Relaxation rate of a facilitated spin chain with a softened constraint

In equilibrium the sites of an infinite chain independently hold 0 or 1, with probabilities 2/3 and 1/3. Site i is redrawn at rate 1 if at least one of the sets {i + 1} and {i + 2, i + 3} holds only 1's, and at rate 1/20 otherwise. Bound the generator's gap Δ.

All bounds are rounded outwards (lower ones down, upper ones up). The percentage width comes from the printed bounds, as does the percentage after “at least”, which is rounded down.

Minus the generator is H = Σhᵢ, where hᵢ = g(1 − average over site i), and the rate g depends on the context, which is written with a dot for that site. Comparison with independent sites gives Δ ≥ 1/20.

On 2 free sites (in parentheses) between fixed ones, the nonzero blocks of H are
(00,01,10,11)000 (and 2 more with this spectrum): [[2,−1,−1,0], [−2,22,0,−20], [−2,0,3,−1], [0,−40,−2,42]]/60, characteristic polynomial x(20x − 1)(600x² − 660x + 41), eigenvalues 0, 1/20, (33 − √843)/60, (33 + √843)/60
(00,01,10,11)011 (and 2 more with this spectrum): [[21,−20,−1,0], [−40,60,0,−20], [−2,0,22,−20], [0,−40,−40,80]]/60, characteristic polynomial x(x − 1)(60x² − 123x + 25), eigenvalues 0, 0.229, 1, 1.82
(00,01,10,11)110 (and 1 more with this spectrum): [[2,−1,−1,0], [−2,3,0,−1], [−2,0,3,−1], [0,−2,−2,4]]/3, eigenvalues 0, 1 (×2), 2

On 3 free sites, the slowest blocks of H are
(000,001,010,011,100,101,110,111)000 (and 2 more with this spectrum): [[3,−1,−1,0,−1,0,0,0], [−2,23,0,−20,0,−1,0,0], [−2,0,23,−1,0,0,−20,0], [0,−40,−2,62,0,0,0,−20], [−2,0,0,0,4,−1,−1,0], [0,−2,0,0,−2,24,0,−20], [0,0,−40,0,−2,0,43,−1], [0,0,0,−40,0,−40,−2,82]]/60, characteristic polynomial x(20x − 1)(20x − 21)(600x² − 660x + 41)(18000x³ − 39600x² + 11895x − 707), eigenvalues 0, 1/20, (33 − √843)/60, 0.0799, 0.265, …
(000,001,010,011,100,101,110,111)011: [[22,−20,−1,0,−1,0,0,0], [−40,61,0,−20,0,−1,0,0], [−2,0,42,−20,0,0,−20,0], [0,−40,−40,100,0,0,0,−20], [−2,0,0,0,23,−20,−1,0], [0,−2,0,0,−40,62,0,−20], [0,0,−40,0,−2,0,62,−20], [0,0,0,−40,0,−40,−40,120]]/60, characteristic polynomial x(x − 1)(20x − 21)(60x² − 123x + 25)(1800x³ − 7380x² + 7203x − 787), eigenvalues 0, 0.125, 0.229, 1, 21/20, …

Upper bounds. A test function Σₓe^(ikx)uₓ gives Δ ≤ f/S, its Dirichlet form over its variance, per site. Below, [w] is 1 where the string w occurs and 0 elsewhere. For u = [00000] at k = 0, f sums probability × rate × |change|² over one direction of each move that contributes: 0000(1→0)0000 256/19683 × 1/30 × 25; 0000(1→0)0001 128/19683 × 1/30 × 16; 0000(1→0)001 64/6561 × 1/30 × 9; 0000(1→0)010 64/6561 × 1/30 × 4; 0000(1→0)011 32/6561 × 2/3 × 4; 0000(1→0)1 16/729 × 2/3 × 1; 1000(1→0)0000 128/19683 × 1/30 × 16; 1000(1→0)0001 64/19683 × 1/30 × 9; 1000(1→0)001 32/6561 × 1/30 × 4; 1000(1→0)010 32/6561 × 1/30 × 1; 1000(1→0)011 16/6561 × 2/3 × 1; 100(1→0)0000 64/6561 × 1/30 × 9; 100(1→0)0001 32/6561 × 1/30 × 4; 100(1→0)001 16/2187 × 1/30 × 1; 10(1→0)0000 32/2187 × 1/30 × 4; 10(1→0)0001 16/2187 × 1/30 × 1; 1(1→0)0000 16/729 × 1/30 × 1. S is the Fourier sum of the covariances at all distances, and both come from unrounded values. The best few distinct bounds from each length of string, with k the best multiple of π/2 or π/3 for each u:
u | mean | covariance at distance 0, 1, … | k | S | f | Δ ≤
[0] | 2/3 | 2/9 | 0 | 2/9 | 118/1215 | 59/135
[00] | 4/9 | 20/81, 8/81 | 0 | 4/9 | 16/135 | 4/15
[10] | 2/9 | 14/81, −4/81 | π | 22/81 | 86/1215 | 43/165
[000] | 8/27 | 152/729, 80/729, 32/729 | 0 | 376/729 | 346/3645 | 173/940
[100] | 4/27 | 92/729, −16/729, −16/729 | π/2 | 124/729 | 398/10935 | 199/930
[0000] | 16/81 | 1040/6561, 608/6561, 320/6561, 128/6561 | 0 | 3152/6561 | 0.0758 | 0.158
[00000] | 32/243 | 0.114, 0.0704, 0.0412, 0.0217, … | 0 | 0.398 | 0.0598 | 0.151
[000000] | 64/729 | 0.0801, 0.0508, 0.0313, 0.0183, … | 0 | 0.308 | 0.0464 | 0.151
Optimizing u on 2, 3, 7, 9 sites (2, 4, 64, 256 parameters, 0.5 s) gives Δ ≤ 0.2601, 0.179, 0.133, 0.1313.

Lower bounds. Let εₘ be the least nonzero level of m consecutive terms with the worst fixed boundary. Terms more than 3 apart commute, so their products are ≥ 0, and ‖h‖ ≤ 1. Squaring the block and adding its translates, as Knabe did, then gives Δ ≥ (mεₘ − 3²)/(m − 3), which no length below makes positive. More flexibly, a semidefinite program makes Σᵢⱼhᵢhⱼ/(m − |i − j|) − γΣhᵢ/m + Y⊗1 − 1⊗Y ≥ 0 on the block, where Y acts on the excited states of m − 1 terms, within each class of strings that they connect. Over all translates Y cancels and only distant products are missing, so H² ≥ γH and Δ ≥ γ.
m | largest matrix | εₘ ≥ | that boundary | unknowns in Y | γ | seconds
4 | 16 | 1/20 | …000 | 224 | 0.0676 | 0.09
5 | 32 | 1/20 | …000 | 960 | 0.108 | 0.5
6 | 64 | 1/20 | …000 | 3968 | 0.1223 | 11
7 | 128 | 0.049999 | …000 | – | not run | 0.06
8 | 256 | 0.049999 | …000 | – | not run | 0.3

What mattered at m = 5. Each version of that inequality is limited by a worst block state (uncertified), whose products at distance 0, 1, … add up to about the best γ, in units of its energy. With Y = 0 it has 56, 24, 12, 7, 1% of its energy on successive terms (averaged over degenerate states), whereas Y forces equal shares.
version | % of its energy in the leading contexts | products by distance | γ
Y = 0 | ·011: 28, ·000: 20, ·101: 14, ·110: 8, the rest: 30 | 0.682, −0.186, −0.332, −0.352, 0.022 | none
no products beyond distance 3 | ·000: 57, ·011: 12, ·100: 8, ·110: 6, the rest: 17 | 0.3734, −0.1411, −0.1302, −0.0183 | 0.0838
full | ·000: 60, ·011: 12, ·100: 8, ·101: 5, the rest: 15 | 0.358, −0.120, −0.135, −0.009, 0.015 | 0.108

So 0.1223 ≤ Δ ≤ 0.1313, a width of 6.9% of the upper bound. The level ε₈ ≤ 0.050001, with ≈0, ≈0, ≈0, ≈0, ≈0, ≈0, ≈0, 100% of its energy on successive terms (averaged over its degenerate states), lies at least 59% below Δ: the ends put it inside the bulk gap.